Delsarte–Yudin bounds for 26 particles on the sphere S² with the flat-topped repulsion exp(−(r/0.8)³)

N = 26 classical particles lie on the unit sphere in ℝ³, and r is the chord between two. The energy E sums exp(−(r/0.8)³) over all 325 pairs, and E₀ is its minimum. Particles may coincide.

Bounds are rounded outwards (lower ones down, upper ones up). Gaps and the slack on the trial come from the printed bounds, and shares of the slack are rounded so that they add up.

Write exp(−(r/0.8)³) as f(t), with t = x·y = 1 − r²/2. The zonal polynomials of S² are P₁ = t, P₂ = (3t² − 1)/2, P₃ = (5t³ − 3t)/2, P₄ = (35t⁴ − 30t² + 3)/8, P₅ = (63t⁵ − 70t³ + 15t)/8, … By the addition theorem, each structure factor S_k = 1 + (1/13) Σ_pairs P_k(t) is a sum of squares. For h = Σ c_k P_k,
E = 338 c₀ − 13 h(1) + Σ_pairs (f − h) + 13 Σ_(k≥1) c_k S_k,
so E₀ ≥ 338 c₀ − 13 h(1) if h ≤ f and c₁, c₂, … ≥ 0. Numerically f = 0.144 + 0.342 P₁ + 0.347 P₂ + 0.212 P₃ + 0.0626 P₄ − 0.0221 P₅ − 0.0400 P₆ − 0.0268 P₇ + … The negative P₅ term rules out h = f.

Linear programs find h, and interval arithmetic proves h ≤ f. The dual optimum (uncertified) gives a particle w partners at each contact point t, and its first negative S_k shows the least degree worth trying next.
degree | t (w) with w ≥ 0.01 | f(t) | lower bound | next S_k ≤ −0.002 (k ≤ 30) | seconds
1 | −0.04 (25) | 0.003 | 0.9 | S₂ = −11 | 0.08
2 | −1 (6.2), 0.278 (18.8) | 2×10⁻⁷, 0.034 | 8.2 | S₃ = −12 | 0.06
3 | −0.598 (12.4), 0.507 (12.6) | 1×10⁻⁵, 0.148 | 24.23 | S₄ = −7.8 | 0.07
4 | −1 (2), −0.469 (10.6), 0.426 (11.1), 1 (1.3) | 2×10⁻⁷, 5×10⁻⁵, 0.091, 1 | 29.688 | S₇ = −0.85 | 0.07
7 | −0.994 (2.2), −0.454 (10.7), 0.438 (10.9), 1 (1.2) | 2×10⁻⁷, 6×10⁻⁵, 0.098, 1 | 29.713 | S₈ = −0.43 | 0.06
9 | −1 (2.2), −0.447 (10.8), 0.447 (10.8), 1 (1.2) | 2×10⁻⁷, 7×10⁻⁵, 0.103, 1 | 29.719 | – | 0.09

The best of 300 descents puts the particles on 12 sites, to within r = 0.02: 2 sites holding 3 and 10 sites holding 2. Between sites t runs from −0.998 to 0.481. Its S_k start 0.024, 0.029, 0.047, 0.14, 0.42, 11, 0.12. Its verified energy gives 29.719 ≤ E₀ ≤ 30.264. Random positions average 46.94, so the correlation energy (the amount that the upper bound saves) is 16.68. Relative to the correlation energy, the gap is 176% at degree 1, 132% at 2, 36% at 3, 3.5% at 4, 3.3% at 7 and 3.3% at 9.

A short certificate is exactly
h = 0.12628 + 0.3076 P₁ + 0.3128 P₂ + 0.1924 P₃ + 0.0609 P₄,
with h ≤ f proved on 23 subintervals. It has h(1) = 0.99998 against f(1) = 1, so E₀ ≥ 29.682. Its slack on the trial is 0.582. From unrounded values, the S_k supply 76.4% of that, including S₁ (16.5%), S₂ (20.1%), S₃ (20.4%) and S₄ (19.4%). The table shares out the rest, assigning the trial's pairs to the nearest local minimum of f − h.
t | P₁, P₂, P₃, P₄ | f | h | pairs | share of slack
−1 | −1, 1, −1, 1 | 2×10⁻⁷ | −0.00002 | 28 | 1.5%
−0.469 | −0.469, −0.17, 0.446, −0.238 | 0.00005 | 0.00005 | 140 | 6.0%
0.426 | 0.426, −0.228, −0.446, −0.161 | 0.09050 | 0.09048 | 141 | 16.0%
1 | 1, 1, 1, 1 | 1.00000 | 0.99998 | 16 | 0.1%

The same h gives E₀ ≥ 0.06314N² − 0.49999N for every N.
N | lower | trial's sites × occupancy | upper
24 | 24.368 | 1×3 + 10×2 + 1×1 | 25.001
25 | 26.962 | 1×3 + 11×2 | 27.316
26 | 29.682 | 2×3 + 10×2 | 30.264
27 | 32.529 | 3×3 + 9×2 | 33.296
28 | 35.502 | 4×3 + 8×2 | 36.294

Must particles come close? If all pairs have r ≥ r₀, h ≤ f is only needed there, and degree 30 gives E ≥ 29.803 for r₀ = 0.05, E ≥ 30.050 for r₀ = 0.1 and E ≥ 30.829 for r₀ = 0.2. The last exceeds the upper bound, so every ground state has a pair with r < 0.2.